20 free fermions in a floor plan of twelve rectangles

· A · · ·
B C D E ·
F G H I ·
J · · K L

The lettered columns are 1, 2, 1, 1 and 3 wide, and the rows, from the top, 2, 2, 1 and 3 high. Spinless fermions fill the lowest 20 levels λₙ of the continuum −∇² in their union, which has hard walls. Bound each level and the total energy. Is Weyl's two-term formula a bound?

Bounds are rounded outwards (lower ones down, upper ones up). Gaps and percentages come from the printed numbers.

With area 34, the Li–Yau bound on the sum is 2π×20²/34 ≥ 73.91. Cutting the region into rectangles, and freeing each side that isn't entirely wall, lowers every level. A rectangle's levels are π² times the sum of (half-waves/length)² along x and y:

piece | size | hard on | levels/π²
A | 2×2 | left, right, top | (1/2)² + (1/4)² = 5/16; (1/2)² + (3/4)² = 13/16; too high: 1 + (1/4)² = 17/16
BCDEFGHI | 5×3 | left, right | (1/5)² + 0 = 1/25; (1/5)² + (1/3)² = 34/225; (2/5)² + 0 = 4/25; (2/5)² + (1/3)² = 61/225; (3/5)² + 0 = 9/25; (3/5)² + (1/3)² = 106/225; (1/5)² + (2/3)² = 109/225; (2/5)² + (2/3)² = 136/225; (4/5)² + 0 = 16/25; (4/5)² + (1/3)² = 169/225; (3/5)² + (2/3)² = 181/225; too high: 1 + 0 = 1
J | 1×3 | left, right, bottom | too high: 1 + (1/6)² = 37/36
KL | 4×3 | left, right, bottom | (1/4)² + (1/6)² = 13/144; (1/2)² + (1/6)² = 5/18; (1/4)² + (1/2)² = 5/16; (1/2)² + (1/2)² = 1/2; (3/4)² + (1/6)² = 85/144; (1/4)² + (5/6)² = 109/144; (3/4)² + (1/2)² = 13/16; too high: (1/2)² + (5/6)² = 17/18

Hard partitions raise every level:

piece | size | levels/π²
A | 2×2 | (1/2)² + (1/2)² = 1/2; too high: (1/2)² + 1 = 5/4
BCDEFGHI | 5×3 | (1/5)² + (1/3)² = 34/225; (2/5)² + (1/3)² = 61/225; (3/5)² + (1/3)² = 106/225; (1/5)² + (2/3)² = 109/225; (2/5)² + (2/3)² = 136/225; (4/5)² + (1/3)² = 169/225; (3/5)² + (2/3)² = 181/225; (1/5)² + 1 = 26/25; (4/5)² + (2/3)² = 244/225; 1 + (1/3)² = 10/9; too high: (2/5)² + 1 = 29/25
J | 1×3 | 1 + (1/3)² = 10/9; too high: 1 + (2/3)² = 13/9
KL | 4×3 | (1/4)² + (1/3)² = 25/144; (1/2)² + (1/3)² = 13/36; (1/4)² + (2/3)² = 73/144; (3/4)² + (1/3)² = 97/144; (1/2)² + (2/3)² = 25/36; (3/4)² + (2/3)² = 145/144; (1/4)² + 1 = 17/16; 1 + (1/3)² = 10/9; too high: (1/2)² + 1 = 5/4

Crouzeix–Raviart levels μₙ on triangles of diameter at most h give 1/λₙ ≤ 1/μₙ + (0.1893h)² (Liu). This proves λ₂₆ ≥ 12.8, which lets the Lehmann–Goerisch method turn 25 piecewise polynomial Ritz functions into lower bounds. Level by level, there are four lower bounds and two upper ones:

n | ≥ cut | ≥ enclosing 8×8 box | ≥ Liu | ≥ Lehmann | ≤ Ritz | ≤ partitioned
1 | 0.39 | 0.30 | 1.27 | 1.2872 | 1.2873 | 1.50
2 | 0.89 | 0.77 | 1.69 | 1.7031 | 1.7032 | 1.72
3 | 1.49 | 0.77 | 2.50 | 2.5266 | 2.5267 | 2.68
4 | 1.57 | 1.23 | 3.23 | 3.2646 | 3.2647 | 3.57
5 | 2.67 | 1.54 | 3.49 | 3.5272 | 3.5273 | 4.65
6 | 2.74 | 1.54 | 4.49 | 4.5391 | 4.5392 | 4.79
7 | 3.08 | 2.00 | 4.75 | 4.7970 | 4.7971 | 4.94
8 | 3.08 | 2.00 | 4.90 | 4.9510 | 4.9511 | 5.01
9 | 3.55 | 2.62 | 5.49 | 5.5784 | 5.5786 | 5.97
10 | 4.64 | 2.62 | 6.39 | 6.5005 | 6.5007 | 6.65
11 | 4.78 | 2.77 | 6.63 | 6.7334 | 6.7335 | 6.86
12 | 4.93 | 3.08 | 6.96 | 7.0871 | 7.0873 | 7.42
13 | 5.82 | 3.08 | 7.19 | 7.3000 | 7.3001 | 7.94
14 | 5.96 | 3.85 | 7.89 | 8.0310 | 8.0311 | 9.94
15 | 6.31 | 3.85 | 9.11 | 9.3292 | 9.3296 | 10.27
16 | 7.41 | 4.00 | 9.50 | 9.7451 | 9.7455 | 10.49
17 | 7.47 | 4.00 | 10.03 | 10.2618 | 10.2633 | 10.71
18 | 7.93 | 4.47 | 10.22 | 10.4388 | 10.4403 | 10.97
19 | 8.01 | 4.47 | 10.37 | 10.5962 | 10.5974 | 10.97
20 | 8.01 | 4.93 | 10.67 | 10.9099 | 10.9125 | 10.97

Below, bracketing sums the cut and partitioned columns, and the finer Liu row and the last row sum theirs. The other rows are separate runs. Rows with a polynomial degree use Lehmann–Goerisch and Ritz, on meshes that are plain or graded towards the re-entrant corners. Liu's totals are compared with the last upper bound.

method | size | total ≥ | total ≤ | gap/upper | time
bracketing | 4 and 4 pieces | 90 | 139 | 35% | –
Liu, h = 0.79 | 448 edges | 102.1 | – | 21% | 50 ms
Liu, h = 0.20 | 7552 edges | 126.7 | – | 1.9% | 0.8 s
degree 2 | 129 functions | no bound, as Ritz value 25 is 14.72 | 138.5 | – | 7 ms
degree 3 | 313 functions | 119 | 130 | 8.5% | 30 ms
degree 3, graded | 841 functions | 124.6 | 129.6 | 3.9% | 60 ms
degree 5, graded | 3921 functions | 129.1072 | 129.1165 | 0.0072% | 0.3 s

With perimeter 38, Weyl's (34λ − 38√λ)/(4π) = n − 1/2 gives 1.60, 2.22, 2.79, 3.33, 3.86, 4.37, 4.87, 5.36, 5.84, 6.32, 6.79, 7.26, 7.73, 8.19, 8.65, 9.10, 9.55, 10.0, 10.5, 10.9. It is over 0.6% too high for n = 1, 2, 3, 4, 5, 7, 8, 9, 11, 12, 13 and 14 and over 0.6% too low for n = 6, 10, 15, 16, 17, 18 and 19, so it bounds the levels from neither side. Its total is 129.